Replacing an exponential by a rational function for an exponential well in three dimensions

(a) A particle in three dimensions has H = −∇² + V with V = −1/r − 80e^(−r) (ħ²/2m = 1). E₀ is its lowest energy with angular momentum ℓ = 1. Enclose E₀ using only rational arithmetic for the lower bound.
(b) As in (a), with V = −2/r − 80e^(−r).
(c) As in (a), with V = −4/r − 80e^(−r).

Bounds are rounded outwards (lower ones down, upper ones up). Gaps and percentages come from the rounded numbers as printed.

(a) Writing ψ = rYf(r), with Y a spherical harmonic, makes f a radial function in 5 dimensions, with ∇²f = f″ + 4f′/r and weight r⁴.

For real W(r), integrating ‖f′ + Wf‖² by parts gives H = A†A + U, with A = d/dr + W and U = V + div W − W², where div W = W′ + 4W/r (it is enough to treat f that vanish near r = 0). As A†A ≥ 0, E₀ ≥ inf U, and a number lies under U if the difference can be written with no negative term. Cutting the series of e^r makes the well deeper, so V may be replaced by a rational function under it.

With V ≥ −1/r − 80/(1 + r) and W = (6r + 1)/(r + 1),
  div W − W² = −4(9r³ − 3r² − 8r − 1)/(r(r + 1)²)
  r(r + 1)²(U + 39) = 3r³ + 9r² − 11r + 3 = (r − 1/2)²(3r + 12) + r/4 ≥ 0
so E₀ ≥ −39.

With V ≥ −1/r − 80/(1 + r + r²/2) and W = (40r + 1)/(2(r² + 2r + 2)),
  div W − W² = −(1360r³ − 564r² − 811r − 16)/(4r(r² + 2r + 2)²)
  (r² + 2r + 2)²(U + 267/8) = 267r⁴/8 + 265r³/2 − 237r² + 80r + 33/4 = (r − 3/4)²(267r²/8 + 544r/3 + 44/3) + 59r³/48 + 599r²/384 ≥ 0
so E₀ ≥ −267/8 > −33.38.

Upper bound. With the true V, f = e^(−ar) has ⟨H⟩ = a² − a/2 − 80(2a/(2a + 1))⁵, least near a = 3.68. For a = 7/2, E₀ ≤ 49/4 − 7/4 − 80(7/8)⁵ = −62531/2048 < −30.53.

So −33.38 ≤ E₀ ≤ −30.53, a gap of 21% of the kinetic energy (13.7). Numerically (uncertified) E₀ ≈ −31.318. On the same scale the lower bounds −39.00 and −33.38 miss it by 56% and 15%, and the upper by 5.8%.

(b) With V ≥ −2/r − 80/(1 + r) and W = 2(3r + 1)/(r + 1),
  div W − W² = −4(9r³ − 8r − 2)/(r(r + 1)²)
  r(r + 1)²(U + 247/6) = 31r³/6 + r²/3 − 65r/6 + 6 = (31/6)r(r − 1)² + (32/3)(r − 3/4)² ≥ 0
so E₀ ≥ −247/6 > −41.17.

With V ≥ −2/r − 80/(1 + r + r²/2) and W = (20r + 1)/(r² + 2r + 2),
  div W − W² = −(340r³ − 122r² − 205r − 8)/(r(r² + 2r + 2)²)
  (r² + 2r + 2)²(U + 141/4) = 141r⁴/4 + 139r³ − 226r² + 68r + 10 = r(r − 2/3)²(141r/4 + 186) + (19/3)(r − 22/19)² + 86/57 ≥ 0
so E₀ ≥ −141/4 = −35.25.

Upper bound. With the true V, f = e^(−ar) has ⟨H⟩ = a² − a − 80(2a/(2a + 1))⁵, least near a = 3.80. For a = 4, E₀ ≤ 16 − 4 − 80(8/9)⁵ < −32.39.

So −35.25 ≤ E₀ ≤ −32.39, a gap of 20% of the kinetic energy (14.5). Numerically (uncertified) E₀ ≈ −33.160. On the same scale the lower bounds −41.17 and −35.25 miss it by 55% and 14%, and the upper by 5.3%.

(c) With V ≥ −4/r − 80/(1 + r) and W = 2(3r + 1)/(r + 1),
  div W − W² = −4(9r³ − 8r − 2)/(r(r + 1)²)
  r(r + 1)²(U + 353/8) = 65r³/8 + 17r²/4 − 95r/8 + 4 = (r − 3/5)²(65r/8 + 6) + 8(r − 19/40)² + 7/200 ≥ 0
so E₀ ≥ −353/8 > −44.13.

With V ≥ −4/r − 80/(1 + r + r²/2) and W = (19r + 2)/(r² + 2r + 2),
  div W − W² = −2(152r³ − 40r² − 99r − 8)/(r(r² + 2r + 2)²)
  (r² + 2r + 2)²(U + 39) = 39r⁴ + 152r³ − 168r² + 40r + 2 = (r − 1/2)²(39r² + 191r + 8) + 21r²/4 + r/4 ≥ 0
so E₀ ≥ −39.

Upper bound. With the true V, f = e^(−ar) has ⟨H⟩ = a² − 2a − 80(2a/(2a + 1))⁵, least near a = 4.04. For a = 4, E₀ ≤ 16 − 8 − 80(8/9)⁵ < −36.39.

So −39.00 ≤ E₀ ≤ −36.39, a gap of 16% of the kinetic energy (16.3). Numerically (uncertified) E₀ ≈ −37.022. On the same scale the lower bounds −44.13 and −39.00 miss it by 44% and 12%, and the upper by 3.9%.